The head of the 1 ← 0 band of ⁹Be¹⁹⁷Au

For the ²Σ⁺ state of ⁹Be¹⁹⁷Au, with electron spin ignored, let ρ = r/(2.082 Å) > 0 be the scaled bond length and z = 1 − 1/ρ. At rotational quantum number J, in cm⁻¹,

H_J = 0.4513(−d²/dρ² + J(J + 1)/ρ²) + V, V = 187000z² − 154000z³ − 321000z⁴ − 556000z⁵ + 4800000z⁶.

The constant B = 0.4513 belongs to the reduced mass 8.6179 u. V was fitted to CCSD(T)/def2-TZVPP energies from 1.80 to 2.57 Å (rms error 4 cm⁻¹ about its unrounded minimum) and made to keep a single well outside that range; the rounded numbers define H_J.

Its eigenvalues are E(v, J), v = 0, 1, …. The R branch has lines R(J) = E(1, J + 1) − E(0, J). Find a J at which they stop rising and turn back, and prove it. All claims are about this model, not about experiment.

Bounds, including derived ones, are rounded outwards (lower ones down, upper ones up). Widths come from the rounded bounds, not all of which are printed.

An uncertified grid solution has rotational constants B₀ = 0.449362 and B₁ = 0.445430. With m = J + 1 the lines are then near 572.67 + 0.894792m − 0.003932m², highest at J ≈ 112.8. The centrifugal term −4Dm³, with D = 0.4513²/187000 = 1.09×10⁻⁶, moves this to 96.9, and the grid's own lines peak at J = 93. A proof needs opposite signs for

R(93) − R(92) = E(1, 94) − E(1, 93) − E(0, 93) + E(0, 92),
R(94) − R(93) = E(1, 95) − E(1, 94) − E(0, 94) + E(0, 93).

Upper bounds alone decide neither. Sharp lower bounds up to v = 1 need a rough one on v = 2. Sturm's theorem gives V ≥ 130000(z + 0.006)² − 16 on z < 1. This Kratzer potential has the exact levels 130000·1.006²·(1 − g/n²) − 16, with g = 130000/0.4513 = 288056.725 and n = v + ½ + √(g + (J + ½)²). Hence E(2, 92) ≥ 4944.1 (n = 547.121864), E(2, 93) ≥ 5023.1 (n = 547.292598), E(2, 94) ≥ 5102.8 (n = 547.465114) and E(2, 95) ≥ 5183.3 (n = 547.639409).

At J = 94, the 2 functions ρ^(627 + k) exp(−610ρ), k = 0, 1, have Ritz values θ = 4215.10, 4751.86, rounded up. The residuals (H − θᵢ)φᵢ of the Ritz vectors have the Gram matrix

G ≈ [91.53, −6.827; −6.827, 353.5].

The distances to 5102.8 are d = 887.7, 350.9. Lehmann's lower bounds are the eigenvalues of the matrix form of Temple's formula,

θᵢδᵢⱼ − Gᵢⱼ/√(dᵢdⱼ) ≈ [4214.99, 0.01; 0.01, 4750.85],

namely E(0, 94) ≥ 4214.98 and E(1, 94) ≥ 4750.84.

The table's first two rows take their upper bounds from ρ^627 to ρ^628, times exp(−610ρ), and each later row adds one power at either end. Widths of enclosures are relative to 2B = 0.9026, the spacing of lines near the band's origin. Bounds that are not printed are kept to 7 decimals. Lehmann's times leave out optimizing the Kratzer potential and the exponents.

lower bounds | width of E(0, 94) | width of E(1, 94) | R(93) − R(92) | R(94) − R(93) | time
Kratzer | 4560% | 12400% | [−153, 154] | [−154, 154] | 300 ms
Lehmann, 2 functions | 13% | 113% | [−1.2, 1.2] | [−1.2, 1.3] | 20 ms
Lehmann, 4 functions | 0.022% | 110% | [−1.0, 1.0] | [−1.1, 1.0] | 20 ms
Lehmann, 6 functions | 0.0047% | 0.095% | [0.0020, 0.0038] | [−0.0100, −0.0079] | 30 ms
Lehmann, 8 functions | 2.2×10⁻⁵% | 0.012% | [0.00279, 0.00300] | [−0.00902, −0.00878] | 50 ms
Lehmann, 10 functions | 1.1×10⁻⁵% | 5.5×10⁻⁵% | [0.0029016, 0.0029028] | [−0.0088951, −0.0088938] | 40 ms

Both signs are first decided with 6 functions. The last row gives

J | E(0, J) | E(1, J + 1) | R(J)
92 | [4054.1102985, 4054.1102986] | [4671.5536264, 4671.5536269] | [617.4433278, 617.4433284]
93 | [4134.1796216, 4134.1796217] | [4751.6258517, 4751.6258522] | [617.4462300, 617.4462306]
94 | [4215.0332514, 4215.0332515] | [4832.4705870, 4832.4705876] | [617.4373355, 617.4373362]

So the R branch of ⁹Be¹⁹⁷Au turns back at J = 93, about 44.8 cm⁻¹ above the band's origin. The rigid estimate 112.8 is 20 lines too late, and the corrected one, 96.9, is 4 lines too late.

Gaps and ratios use the printed bounds unless stated. Intermediate decimals and uncertified values are each rounded from full precision, but the formula for the lines and both estimates of J use the printed constants.